Is there a gap in a qutrit chain with the moves 01 ↔ 10 and 02 ↔ 20?

Each site of an infinite chain has the states |0⟩, |1⟩, |2⟩, and H = Σhᵢ, where hᵢ acts on 2 consecutive sites as P₁ + P₂ + (1/2)P₃, with orthogonal projectors on
P₁: |01⟩ − 2|10⟩
P₂: |02⟩ − 2|20⟩
P₃: the span of |12⟩, |22⟩
Bound Δ, the infimum of the positive spectrum over all finite defects and domain walls between zero-energy states.

All bounds are rounded outwards (lower ones down, upper ones up). The percentage after “at least” comes from the printed bounds, and is rounded down.

The moves conserve the counts N(1) and N(2). Up to period 3, the repeating patterns on which no term acts are 0 and 1.

Upper bounds. H maps a finite defect in such patterns only to other shapes and positions of it, and any positive level among these is at least Δ (z is the Bloch phase per step, tried at ±1). A search of hundreds of defects for low levels gave this example:
- …000 1 000… only hops, in steps of 1. On it 5H = 5 − 2z − 2z⁻¹. At z = 1 this is 1/5.

On 3 sites, h₁+h₂ splits the strings on which it acts into connected classes:
001 010 100 (and 3 more with this spectrum): [[1,−2,0], [−2,5,−2], [0,−2,4]]/5, eigenvalues 0, 3/5, 7/5
012 102 120 (and 1 more with this spectrum): [[7,−4,0], [−4,10,−4], [0,−4,13]]/10, characteristic polynomial (x − 1)(100x² − 200x + 59), eigenvalues (10 − √41)/10, 1, (10 + √41)/10
112 (and 3 more with this spectrum): 1/2
122 (and 1 more with this spectrum): 1

Lower bounds. Let εₘ be the least nonzero level of m consecutive terms with open ends. Terms more than 1 apart commute, so their products are ≥ 0, and ‖h‖ ≤ 1. Squaring the block and adding its translates, as Knabe did, then gives Δ ≥ (mεₘ − 1)/(m − 1). Gosset and Mozgunov's weights j(m + 1 − j) on the terms give (ε₇ − 1/12) at m = 7. A semidefinite program also finds a γ for which H² − γH splits into positive m-term pieces and positive distant products, so Δ ≥ γ.
m | largest matrix | εₘ ≥ | in the class of | Knabe | Gosset–Mozgunov | unknowns in the program | γ | seconds
2 | 3 | 0.3596 | 012 | none | none | 4 | 0.199999 | 0.05
3 | 6 | 0.3014 | 0012 | none | 0.00194 | – | not run | 0.01
4 | 10 | 0.2711 | 00012 | 0.0281 | 0.0846 | – | not run | 0.03
5 | 20 | 0.2532 | 000012 | 0.0665 | 0.120 | – | not run | 0.07
6 | 35 | 0.2415 | 0000012 | 0.0898 | 0.139 | – | not run | 0.2
7 | 70 | 0.2335 | 00000012 | 0.105 | 0.150 | – | not run | 0.5

A short certificate, checked exactly, is M = {h₁,h₂} + ΣᵢΣ_P aᵢ(P) g(P) Pᵢ ≥ 0, where h = Σg(P) P:
projector | g | a₁, a₂ | g − Σa
P₁, P₂ | 1 | 2/5, 2/5 | 1/5
P₃ | 1/2 | 0, 3/10 | 1/5
The anticommutators have total weight 1 at distance 1, as in H², and farther terms commute and have products ≥ 0. So the translates of M add up to at most H² − (1/5)H, and Δ ≥ 1/5. On each class of connected states on which a term acts, M is
001 010 100 (and 3 more with this spectrum): [[2,−6,4], [−6,18,−12], [4,−12,8]]/25, eigenvalues 0 (×2), 28/25
012 102 120 (and 1 more with this spectrum): [[43,−44,16], [−44,72,−68], [16,−68,112]]/100, characteristic polynomial 2500x³ − 5675x² + 2290x − 21, eigenvalues 0.00939, 0.512, 1.75
112 (and 1 more with this spectrum): 3/20
121 (and 1 more with this spectrum): 0
122 (and 1 more with this spectrum): 13/20

The certificate meets the defect's level, so Δ = 1/5 exactly. The level ε₇ exceeds Δ by at least 16%.